³⁵Cl in the d5/2–s1/2–d3/2 shell model with a Gaussian force, spin 1/2

³⁵Cl is modelled as nine protons and ten neutrons outside an inert ¹⁶O core, in the finite basis of the orbits 0d5/2, 1s1/2 and 0d3/2 at ε = 0, 0.9 and 5.1 MeV. They interact only through the force v exp(−r₁₂²/(0.6 b)²), for oscillator orbitals of length b, with v = −72, −48, −12 and 30 MeV in triplet-even, singlet-even, triplet-odd and singlet-odd states. Bound E, the lowest of the 199 levels with spin I = 1/2.

Bounds are rounded outwards (lower ones down, upper ones up). Gaps come from the printed numbers, and each set of other percentages is rounded to sum to 100%, counting any unlisted rest.

Diagonal elements of the interaction V, in MeV:
d5/2–d5/2, J = 0…5: −1.70, −1.15, −0.51, −0.83, −0.26, −1.63
d5/2–s1/2, J = 2, 3: −0.44, −1.43 (T = 0) and −0.61, −0.09 (T = 1)
d5/2–d3/2, J = 1…4: −2.97, −1.36, −0.68, −1.63 (T = 0) and −0.15, −0.31, −0.06, −0.88 (T = 1)
s1/2–s1/2, J = 0, 1: −1.35, −2.02
s1/2–d3/2, J = 1, 2: −1.43, −0.77 (T = 0) and −0.09, −0.43 (T = 1)
d3/2–d3/2, J = 0…3: −1.19, −0.95, −0.30, −1.35
Between J = 0 pairs in d5/2, s1/2, d3/2, V ≈ [−1.70, −0.53, −1.26; −0.53, −1.35, −0.43; −1.26, −0.43, −1.19].

Average over all determinants of protons (d5/2)⁶ (s1/2)² (d3/2)¹, neutrons (d5/2)⁶ (s1/2)² (d3/2)². Pair counts times means of the unrounded V, isospin 0 then 1, are 21·(−1.2960) + 45·(−0.4404) for d5/2–d5/2, 12·(−1.0198) + 36·(−0.3023) for d5/2–s1/2, 9·(−1.4672) + 27·(−0.4310) for d5/2–d3/2, 3·(−2.0197) + 3·(−1.3465) for s1/2–s1/2, 3·(−1.0198) + 9·(−0.3023) for s1/2–d3/2 and 1.25·(−1.2276) + 1.75·(−0.4466) for d3/2–d3/2. With Σε = 18.9, this centroid, taken without regard to spin, is −94.29.

H is the sum over 171 pairs of V + (ε₁ + ε₂)/18, whose lowest eigenvalues, with their (J, T), are at least −4.320 (1, 0), −2.830 (0, 1), −2.238 (3, 0), −2.068 (2, 0) and −1.959 (1, 0). So E ≥ 171·(−4.320) ≥ −738.72. By Sasaki's bound one pair state holds at most (19 − 1)/2 = 9 pairs, so filling the multiplets gives E ≥ 27·(−4.320) + 27·(−2.830) + 63·(−2.238) + 45·(−2.068) + 9·(−1.959) ≥ −444.74.

Minimizing ⟨H⟩ over two-body density matrices that obey necessary conditions gives a lower bound. Coupled to good angular momentum, the matrix has 63 entries, with ⟨I²⟩ = 3/4 and ⟨T²⟩ ≥ 3/4. D, Q and G require ⟨O†O⟩ ≥ 0 for O = aa, a†a† and a†a, and T1 and T2 require ⟨O†O + OO†⟩ ≥ 0 for a†a†a† and a†a†a, in blocks labelled by the rank and isospin of O. Where a row's optimum clearly violates a block not yet imposed, one is named.
conditions | blocks, largest size | E ≥ | gap | violated eigenvalue | time
D | 10, 5 | −377.31 | 6248% | G(2, 0): −9.1 | 30 ms
DQ | 20, 5 | −102.66 | 172% | G(3, 0): −0.42 | 50 ms
DG | 22, 8 | −99.99 | 113% | Q(1, 0): −0.13 | 80 ms
DQG | 32, 8 | −98.31 | 76% | T2(3/2, 1/2): −0.066 | 80 ms
+T1 | 45, 22 | −98.28 | 75% | T2(3/2, 1/2): −0.032 | 0.2 s
+T2 | 60, 66 | −97.80 | 64% | – | 1 s
From above, diagonalization (1,935 states, 1 s) gives −94.89. So −97.80 ≤ E ≤ −94.89 MeV, with the lower bound from the +T2 row, whose own certificate isn't printed. Gaps to that upper bound are shares of 4.52 MeV, the depth of V's lowest eigenvalue.

In the trial state, the DQG certificate's squares make up its gap of 3.42 MeV (G 82%, Q 18%). Of its 12 G blocks, these matter most. Listed, from unrounded values, are the lowest eigenvalue at the DQ optimum, the MeV lost if the block is dropped, its squares' value in the trial state, and the main transitions in its leading square.
block | eigenvalue | loss | value | transitions
(1, 1) | −0.36 | 0.65 | 1.27 | 58% d3/2→d5/2, 22% d5/2→d5/2, 11% s1/2→s1/2
(3, 0) | −0.42 | 0.63 | 0.95 | 55% d5/2→d5/2, 33% d3/2→d5/2, 10% d3/2→d3/2
(1, 0) | −0.26 | 0.60 | 0.13 | 79% d3/2→d5/2, 6% d3/2→d3/2, 6% d5/2→d5/2
(2, 0) | −0.29 | 0.35 | 0.34 | 46% d3/2→d5/2, 43% d3/2→s1/2
(0, 1) | −0.08 | 0.030 | 0.03 | 97% d5/2→d5/2
(2, 1) | 0.002 | 0.029 | 0.05 | 34% d3/2→s1/2, 30% d3/2→d5/2, 24% s1/2→d5/2

The orbits' occupations (uncertified), and the number of pairs in the fullest J = 0 isotriplet:
optimum | d5/2 | s1/2 | d3/2 | pairs
DQ | 11.33 | 3.67 | 4.00 | 5.96
DQG | 11.59 | 3.79 | 3.61 | 3.14
+T1 | 11.56 | 3.80 | 3.64 | 3.16
+T2 | 11.59 | 3.86 | 3.55 | 3.12
diagonalization | 11.83 | 3.89 | 3.27 | 2.95

The lowest level of each of these spins, with the same H, has these two lower bounds and upper bound:
I | DQG | +T2 | E ≤
1/2 | −98.31 | −97.80 | −94.89
3/2 | −98.05 | −97.53 | −96.67
5/2 | −97.57 | −96.97 | −95.08
7/2 | −96.81 | −96.10 | −95.09
9/2 | −95.70 | −94.94 | −93.08
11/2 | −94.21 | −93.44 | −90.61
13/2 | −92.33 | −91.57 | −90.19
These figures can't order I = 1/2 or 5/2 against I = 3/2. Above the I = 3/2 level, I = 7/2 lies at 0.57 to 2.44, I = 9/2 lies at 1.73 to 4.45 and I = 11/2 lies at 3.23 to 6.92 MeV, and I = 13/2 lies above it too.